9 particles with the Coulomb repulsion 1/r in a periodic 2D cell

9 identical classical particles lie in a periodic cell of area 9, which is a 60° rhombus. They and their images interact by v(r) = 1/r, in a uniform neutralizing background. Enclose e₀, the least value of the energy per particle e.

Bounds, including the one on the difference from the infinite crystal, are rounded outwards (lower ones down, upper ones up). Gaps come from the printed bounds.

The edges are 3.224, 3.224, and the wave exp(2πik·x) with indices (n₁ n₂) has k² = q/7.794, where q = n₁² + n₂² − n₁n₂. Take Ewald's split v = s + w with s = erfc(√π r)/r, and let a hat denote the Fourier transform. Then e = b + ½ Σ s(r) + ½ Σ m ŵ(k). The first sum is over a particle's partners and images, averaged over particles, and the second over k ≠ 0, with m = |Σ exp(2πik·x)|²/81. The constant is b = [−ŝ(0) − w(0)]/2 = −2. Both sums are nonnegative, and a particle's own images give 6.00×10⁻¹⁶, so e₀ ≥ −2.0000.

A Bravais lattice fits if its reciprocal basis has integer indices with determinant ±9. The best found are:
basis | q | first three r (partners) | ½ Σ s | ½ Σ m ŵ | e, at most
(3 0) (0 3) | 9, 9 | 1.075 (6), 1.861 (6), 2.149 (6) | 0.0197421053 | 0.0197421053 | −1.960515789
(1 3) (3 0) | 7, 9 | 0.948 (2), 1.075 (2), 1.291 (2) | 0.0261 | 0.0261 | −1.9478
(1 2) (5 1) | 3, 21 | 0.62 (2), 1.241 (2), 1.641 (4) | 0.195 | 0.195 | −1.610
(1 0) (5 9) | 1, 61 | 0.358 (2), 0.716 (2), 1.075 (2) | 1.14 | 1.14 | 0.28
None of 304 numerical descents beats the first.

Following Delsarte and Yudin, move a function g(x) = Σ g_k cos(2πk·x)/9 from the first sum to the second. Both stay nonnegative if g lies below s summed over images and g_k ≥ −ŵ(k), and the bound rises by [g₀ − g(0)]/2. Linear programs find g, and Taylor bounds on boxes prove the inequality. Gaps are relative to the 0.0395 between b and the upper bound. Unused waves have g_k = 0, so their ½ Σ m ŵ is dropped, which is listed for the best trial on the same scale. The relaxed (dual) optimum can give an unused wave an impossible m ≤ −0.002, and the first with k² < 5.5 is named.
q up to | waves | lower bound | gap | dropped | violated | seconds
1 | 6 | −1.9909 | 77% | 50% | m(2 1) = −0.31 | 0.1
4 | 18 | −1.9803 | 50% | 50% | – | 0.06
7 | 30 | −1.9803 | 50% | 50% | – | 0.07
16 | 60 | −1.96052093 | 0.013% | under 0.1% | – | 0.1 (second of two passes)
25 | 90 | no gain | – | under 0.1% | – | 0.03
39 | 150 | −1.960515868 | 0.00020% | under 0.1% | – | 0.04 (second of two passes)
So −1.960515868 ≤ e₀ ≤ −1.960515789. The smallest gaps also reflect the solver's tolerance, which tightens from row to row.

Some waves of the best certificate, with m averaged over those related by symmetry (uncertified; 0 means zero within the solvers' tolerance):
indices | number | q | k | ŵ | ŵ + g_k | m, relaxed | m, trial
(1 1) | 6 | 1 | 0.358 | 1.03 | 1.02 | 0 | 0
(2 1) | 6 | 3 | 0.620 | 0.193 | 0.159 | 0 | 0
(2 2) | 6 | 4 | 0.716 | 0.101 | 0.0635 | 0 | 0
(3 2) | 12 | 7 | 0.948 | 0.0185 | 2.1×10⁻⁵ | 0 | 0
(3 3) | 6 | 9 | 1.075 | 0.00658 | 0 | 1 | 1
(4 2) | 6 | 12 | 1.241 | 0.00151 | 4.8×10⁻⁵ | 0 | 0
(4 3) | 12 | 13 | 1.291 | 0.000935 | 4.7×10⁻⁵ | 0 | 0
(4 4) | 6 | 16 | 1.433 | 0.000230 | 0.00023 | 0 | 0
(5 3) | 12 | 19 | 1.561 | 5.82×10⁻⁵ | 7.9×10⁻⁵ | 0 | 0

The infinite triangular crystal has e = −1.960515789. The trial matches that, and nothing in this cell is more than 7.9×10⁻⁸ lower.